Sobolev's inequality for an ellipsoidal well

A particle in three dimensions has H = −∇² − λv (ħ²/2m = 1), with v = 1/(s + 1)⁴ and s² = x² + xy + 3y² + z². Enclose the coupling λ* above which it binds.

Bounds are rounded outwards (lower ones down, upper ones up). Their gap and ratio come from the rounded numbers as printed.

Sobolev's inequality ∫|∇ψ|² ≥ 3(π/2)^(4/3)‖ψ‖₆² and Hölder's exclude binding while λ(∫v^(3/2))^(2/3) ≤ 3(π/2)^(4/3). The form s² has the matrix [[1, 1/2, 0], [1/2, 3, 0], [0, 0, 1]], with determinant 11/4 and trace 5. As ∫s²v^(3/2) ds = 1/30, ∫v^(3/2) = 4π·(1/30)/√(11/4) = 4√11·π/165, and λ* ≥ 3(2475π²/256)^(1/3) > 13.70.

For a trial function f(s), cut off far out, |∇s|² averages to a third of the trace. Here f = 1/(s + 1) has ∫s²f′² ds = 1/3 and ∫s²vf² ds = 1/30, so λ* ≤ (5/3)·(1/3)/(1/30) = 50/3 < 16.67.

So 13.70 ≤ λ* ≤ 16.67, a gap of 18% of the upper bound. The bounds' ratio is 1.22, of which a factor 1.19 is the arithmetic over the geometric mean of the matrix's eigenvalues.